Charge transfer with eight strictly correlated electrons on 9 sites of a simple cubic lattice

A finite lattice model has eight electrons, at most two per site. The sites are A (1,0,0), B (0,1,0), C (1,1,0), D (3,0,0), E (3,1,0), F (3,0,1), G (4,0,1), H (3,1,1), J (4,1,1). The screened pair energy 100 exp(−r/5)/r is rounded to w = 82, 53, 41, 34, 29, 25, 18, 17, 16, 11, 10 at squared distances r² = 1, 2, 3, 4, 5, 6, 9, 10, 11, 17, 18. A pair on one site has w = 120. For 0 ≤ x ≤ 1 the mean occupations are ρ = A 1, B 0.7, C 1.9 − x, D 0.8, E 0.8, F 0.5, G 1.3, H 1, J x. A plan is a mixture of configurations (lists of occupied sites) with these means, and V(x) is the least mean repulsion of any plan.

The pair energies are
    A   B   C   D   E   F   G   H   J
A 120  53  82  34  29  29  17  25  16
B     120  82  17  18  16  10  17  11
C         120  29  34  25  16  29  17
D             120  82  82  53  53  41
E                 120  53  41  82  53
F                     120  82  82  53
G                         120  53  82
H                             120  82
J                                 120

Lower bounds. For a potential u on the sites, let c be the least of repulsion minus summed u over the 2907 configurations. Averaging over a plan gives V(x) ≥ c + Σ u_i ρ_i(x), a line of slope u_J − u_C. Each u below is optimal at the stated x, and a configuration that attains c is in brackets.
1. At x = 0, u = (53, 0, 119, 81, 75, 96, 37, 81, 10) has c = 1248 − 565 = 683 (ABCCDEGH) and Σuρ = 581 − 109x, so V ≥ 1264 − 109x.
2. At x = 1, u = (61, 0, 90, 167, 168, 198, 174, 199, 174) has c = 1157 − 1032 = 125 (ABCDEFGJ) and Σuρ = 1024.2 + 84x, so V ≥ 1149.2 + 84x.
3. Lines 1 and 2 cross at x ≈ 0.59, where u = (53, 0, 116, 80, 90, 111, 52, 112, 44) has c = 1252 − 641 = 611 (ABCCEFFJ) and Σuρ = 644.5 − 72x, so V ≥ 1255.5 − 72x.
4. Lines 1 and 3 cross at x ≈ 0.23, where u = (53, 0, 119, 81, 94, 109, 50, 113, 42) has c = 1254 − 648 = 606 (ABCCDGHH) and Σuρ = 651.6 − 77x, so V ≥ 1257.6 − 77x.
5. Lines 2 and 3 cross at x ≈ 0.68, where u = (78, 0, 116, 167, 177, 198, 139, 199, 131) has c = 1225 − 1074 = 151 (ABCDEFGH) and Σuρ = 1052.3 + 15x, so V ≥ 1203.3 + 15x.
6. Lines 3 and 4 cross at x = 0.42, where u = (53, 0, 118, 80, 92, 109, 50, 112, 42) has c = 1254 − 643 = 611 (ABCCDGHH) and Σuρ = 646.3 − 76x, so V ≥ 1257.3 − 76x.
7. Lines 2 and 5 cross at x ≈ 0.78, where u = (77, 0, 115, 167, 176, 198, 174, 199, 166) has c = 1157 − 1073 = 84 (ABCDEFGJ) and Σuρ = 1094.1 + 51x, so V ≥ 1178.1 + 51x.
8. Lines 2 and 7 cross at x ≈ 0.88, where u = (76, 0, 112, 167, 168, 198, 174, 199, 174) has c = 1157 − 1069 = 88 (ABCDEFGJ) and Σuρ = 1081 + 62x, so V ≥ 1169 + 62x.
9. Lines 7 and 8 cross at x ≈ 0.83, where u = (77, 0, 115, 167, 171, 198, 174, 199, 171) has c = 1157 − 1073 = 84 (ABCDEFGJ) and Σuρ = 1090.1 + 56x, so V ≥ 1174.1 + 56x.

Upper bounds. At both ends, and wherever the highest line changes, a plan attains it:
x = 0: 0.3 ACCDEGGH + 0.2 ABCCDEGH + 0.2 ABCCDFGH + 0.2 ABCCEFGH + 0.1 ABCDEFGH costs 0.3·1285 + 0.2·1248 + 0.2·1269 + 0.2·1263 + 0.1·1225 = 1264.
Lines 1 and 4, x = 6.4/32 = 0.2: 0.2 ABCCDGHH + 0.2 ABCCEFGH + 0.2 ABCDEGGH + 0.2 ACCDEFGJ + 0.1 ABCDEFGH + 0.1 ACCDEGGH costs 0.2·1254 + 0.2·1263 + 0.2·1166 + 0.2·1273 + 0.1·1225 + 0.1·1285 = 1242.2.
Lines 4 and 6, x = 0.3: 0.2 ABCCDGHH + 0.2 ABCDEGGH + 0.2 ACCDEFGJ + 0.1 ABCCEFGH + 0.1 ABCDEFGH + 0.1 ABCEEFGJ + 0.1 ACCDGGHH costs 0.2·1254 + 0.2·1166 + 0.2·1273 + 0.1·1263 + 0.1·1225 + 0.1·1167 + 0.1·1304 = 1234.5.
Lines 6 and 3, x = 1.8/4 = 0.45: 0.25 ACCDGGHH + 0.2 ABCDEGGH + 0.2 ABCDEGHJ + 0.15 ABCCEFFJ + 0.1 ABCDEFGH + 0.05 ABCEEFGJ + 0.05 ACCDEFGJ costs 0.25·1304 + 0.2·1166 + 0.2·1158 + 0.15·1252 + 0.1·1225 + 0.05·1167 + 0.05·1273 = 1223.1.
Lines 3 and 5, x = 52.2/87 = 0.6: 0.3 ACCDGGHH + 0.2 ABCDEFGJ + 0.2 ABCDEGHJ + 0.1 ABCDEFGH + 0.1 ABCEEFGJ + 0.1 ABCEFGHJ costs 0.3·1304 + 0.2·1157 + 0.2·1158 + 0.1·1225 + 0.1·1167 + 0.1·1189 = 1212.3.
Lines 5 and 7, x = 25.2/36 = 0.7: 0.2 ABCDEFGJ + 0.2 ABCDEGHJ + 0.2 ABCEFGHJ + 0.2 ACCDGGHH + 0.1 ABCDEGGH + 0.1 ACDEFGHJ costs 0.2·1157 + 0.2·1158 + 0.2·1189 + 0.2·1304 + 0.1·1166 + 0.1·1356 = 1213.8.
Lines 7 and 9, x = 4/5 = 0.8: 0.2 ABCDEFGJ + 0.2 ABCDEGHJ + 0.2 ABCEFGHJ + 0.1 ABCDGGHH + 0.1 ACCDGGHH + 0.1 ACDEFGHJ + 0.1 ACDEGGHJ costs 0.2·1157 + 0.2·1158 + 0.2·1189 + 0.1·1189 + 0.1·1304 + 0.1·1356 + 0.1·1332 = 1218.9.
Lines 9 and 8, x = 5.1/6 = 0.85: 0.2 ABCDEGHJ + 0.2 ABCEFGHJ + 0.15 ABCDEFGJ + 0.15 ABCDGGHH + 0.15 ACDEGGHJ + 0.1 ACDEFGHJ + 0.05 ACCDFGHJ costs 0.2·1158 + 0.2·1189 + 0.15·1157 + 0.15·1189 + 0.15·1332 + 0.1·1356 + 0.05·1300 = 1221.7.
Lines 8 and 2, x = 19.8/22 = 0.9: 0.2 ABCDEGHJ + 0.2 ABCEFGHJ + 0.2 ACDEGGHJ + 0.1 ABCDEFGJ + 0.1 ABCDFGHJ + 0.1 ABCDGGHH + 0.1 ACDEFGHJ costs 0.2·1158 + 0.2·1189 + 0.2·1332 + 0.1·1157 + 0.1·1188 + 0.1·1189 + 0.1·1356 = 1224.8.
x = 1: 0.3 ACDEGGHJ + 0.2 ABCDEGHJ + 0.2 ABCDFGHJ + 0.2 ABCEFGHJ + 0.1 ABDEFGHJ costs 0.3·1332 + 0.2·1158 + 0.2·1188 + 0.2·1189 + 0.1·1266 = 1233.2.
Mixing neighbouring plans attains it in between, so V is exact throughout. Its greatest sag below its end-to-end chord is 33.22, and relative to that the largest gap was 41% with 2 lines, 21% with 3 or 4, 9.1% with 5 or 6, 1.6% with 7 and 0.41% with 8.

At a kink two potentials are optimal, so their difference stops a combination of counts n from fluctuating:
x | slope | in every optimal plan
0.2 | −109 → −77 | 32n(HJ) + 19n(E) + 13n(FG) = 77, and also n(EHJ) = 2
0.3 | −77 → −76 | 2n(E) + n(CDH) = 5
0.45 | −76 → −72 | n(FGJ) − n(CE) = 0
0.6 | −72 → 15 | 87n(BC) + 62n(A) = 236
0.7 | 15 → 51 | 35n(GJ) − n(ACE) = 67
0.8 | 51 → 56 | n(J) − n(E) = 0
0.85 | 56 → 62 | 3n(J) − n(A) − 3n(CE) = −4
0.9 | 62 → 84 | 22n(C) + 15n(A) = 37
For any bias b between −72 and 15, V(x) − bx is least at x = 0.6.